When does a star of 3 + 30 + 30 relativistic bosons with masses 1, 3 and 4 collapse?

In the 3D continuum, H = Σ √(pᵢ² + mᵢ²) − GΣ mᵢmⱼ/rᵢⱼ, with ħ = c = 1. The bosons are 3 of mass 1 (A), 30 of mass 3 (B) and 30 of mass 4 (C). Bound G*, the coupling beyond which H has no lower bound.

Final and intermediate bounds are rounded outwards (lower ones down, upper ones up), with each t rounded up. Gaps come from the printed bounds.

1. Sharing out the pairs. By Kato's inequality, √(p² + m²) ≥ |p| ≥ 2/(πr) about any point. Split each pair's attraction between its two ends, and call a particle's total its load. Then H ≥ 0 if G times every load is at most 2/π. In units of G, the strengths total 3 for AA, 3915 for BB, 6960 for CC, 270 for AB, 360 for AC and 10800 for BC.
Split evenly, each A carries (3 + 0.5·270 + 0.5·360)/3 = 106, B carries (3915 + 0.5·270 + 0.5·10800)/30 = 315 and C carries (6960 + 0.5·360 + 0.5·10800)/30 = 418. So G* ≥ 2/(π·418) ≥ 0.001523.
If A takes all of AB, A takes all of AC and B takes 0.64 of BC, each A carries (3 + 270 + 360)/3 = 211, B carries (3915 + 0.64·10800)/30 = 360.9 and C carries (6960 + 0.36·10800)/30 = 361.6. So G* ≥ 2/(π·361.6) ≥ 0.001760.

2. A collapsing state. √(p² + m²) ≤ |p| + m, and e^(−ar) has ⟨|p|⟩ = 8a/(3π). Clouds from e^(−ar) and e^(−br) have ⟨1/r₁₂⟩ = ab(a² + 3ab + b²)/(a + b)³, which is 5a/8 at a = b. Put A in a state so wide that only its rest mass counts, B in e^(−3λr) and C in e^(−4λr). The kinetic energy is at most the rest mass plus 1680λ/(3π). The attraction is Gλ times 3915·5·3/8 + 6960·5·4/8 + 10800·3·4·(3² + 3·3·4 + 4²)/7³ ≥ 47789. If that wins, ⟨H⟩ → −∞ as λ grows, so G* ≤ 1680/(3π·47789) ≤ 0.003731.

Result: 0.001760 ≤ G* ≤ 0.003731. Relative to the upper bound, 0.003731, the gaps are 59.2% (even split) and 52.8% (tuned split).

Below collapse, use √(p² + m²) ≥ t|p| + m√(1 − t²) with t ≥ πG·load/2, so that t|p| cancels each load. From above, ⟨√(p² + m²)⟩ ≤ √(⟨p²⟩ + m²). At G = 0.001, t = 0.332, 0.567, 0.568 puts the lowest energy above 3·√(1 − 0.332²) + 90·√(1 − 0.567²) + 120·√(1 − 0.568²) ≥ 175.72. Step 2's state at λ = 0.23 puts it below 3 + 30·√(0.69² + 3²) + 30·√(0.92² + 4²) − 0.001·0.23·47789 ≤ 207.50, against the rest mass 213.

Second case. The bosons are 3 of mass 1 (A), 30 of mass 4 (B) and 30 of mass 6 (C).

1. Sharing out the pairs. In units of G, the strengths total 3 for AA, 6960 for BB, 15660 for CC, 360 for AB, 540 for AC and 21600 for BC.
Split evenly, each A carries (3 + 0.5·360 + 0.5·540)/3 = 151, B carries (6960 + 0.5·360 + 0.5·21600)/30 = 598 and C carries (15660 + 0.5·540 + 0.5·21600)/30 = 891. So G* ≥ 2/(π·891) ≥ 0.000714.
If A takes all of AB, A takes all of AC and B takes 0.7 of BC, each A carries (3 + 360 + 540)/3 = 301, B carries (6960 + 0.7·21600)/30 = 736 and C carries (15660 + 0.3·21600)/30 = 738. So G* ≥ 2/(π·738) ≥ 0.000862.

2. A collapsing state. Put A in a state so wide that only its rest mass counts, B in e^(−2λr) and C in e^(−3λr). The kinetic energy is at most the rest mass plus 1200λ/(3π). The attraction is Gλ times 6960·5·2/8 + 15660·5·3/8 + 21600·2·3·(2² + 3·2·3 + 3²)/5³ ≥ 70203. If that wins, ⟨H⟩ → −∞ as λ grows, so G* ≤ 1200/(3π·70203) ≤ 0.001814.

Result: 0.000862 ≤ G* ≤ 0.001814. Relative to the upper bound, 0.001814, the gaps are 60.6% (even split) and 52.5% (tuned split).

At G = 0.0006, t = 0.284, 0.694, 0.696 puts the lowest energy above 3·√(1 − 0.284²) + 120·√(1 − 0.694²) + 180·√(1 − 0.696²) ≥ 218.5. Step 2's state at λ = 0.59 puts it below 3 + 30·√(1.18² + 4²) + 30·√(1.77² + 6²) − 0.0006·0.59·70203 ≤ 291.0, against the rest mass 303.

Third case. The bosons are 3 of mass 3 (A), 30 of mass 4 (B) and 30 of mass 10 (C).

1. Sharing out the pairs. In units of G, the strengths total 27 for AA, 6960 for BB, 43500 for CC, 1080 for AB, 2700 for AC and 36000 for BC.
Split evenly, each A carries (27 + 0.5·1080 + 0.5·2700)/3 = 639, B carries (6960 + 0.5·1080 + 0.5·36000)/30 = 850 and C carries (43500 + 0.5·2700 + 0.5·36000)/30 = 2095. So G* ≥ 2/(π·2095) ≥ 0.0003038.
If A takes all of AB, A takes all of AC and B takes all of BC, each A carries (27 + 1080 + 2700)/3 = 1269, B carries (6960 + 36000)/30 = 1432 and C carries (43500)/30 = 1450. So G* ≥ 2/(π·1450) ≥ 0.0004390.

2. A collapsing state. Put A in e^(−λr), B in e^(−2λr) and C in e^(−5λr). The kinetic energy is at most the rest mass plus 1704λ/(3π). The attraction is Gλ times 27·5·1/8 + 6960·5·2/8 + 43500·5·5/8 + 1080·2·(1² + 3·2 + 2²)/3³ + 2700·5·(1² + 3·5 + 5²)/6³ + 36000·2·5·(2² + 3·2·5 + 5²)/7³ ≥ 210020. If that wins, ⟨H⟩ → −∞ as λ grows, so G* ≤ 1704/(3π·210020) ≤ 0.0008609.

Result: 0.0004390 ≤ G* ≤ 0.0008609. Relative to the upper bound, 0.0008609, the gaps are 64.7% (even split) and 49.0% (tuned split).

At G = 0.0003, t = 0.599, 0.675, 0.684 puts the lowest energy above 9·√(1 − 0.599²) + 120·√(1 − 0.675²) + 300·√(1 − 0.684²) ≥ 314.5. Step 2's state at λ = 0.62 puts it below 3·√(0.62² + 3²) + 30·√(1.24² + 4²) + 30·√(3.1² + 10²) − 0.0003·0.62·210020 ≤ 409.9, against the rest mass 429.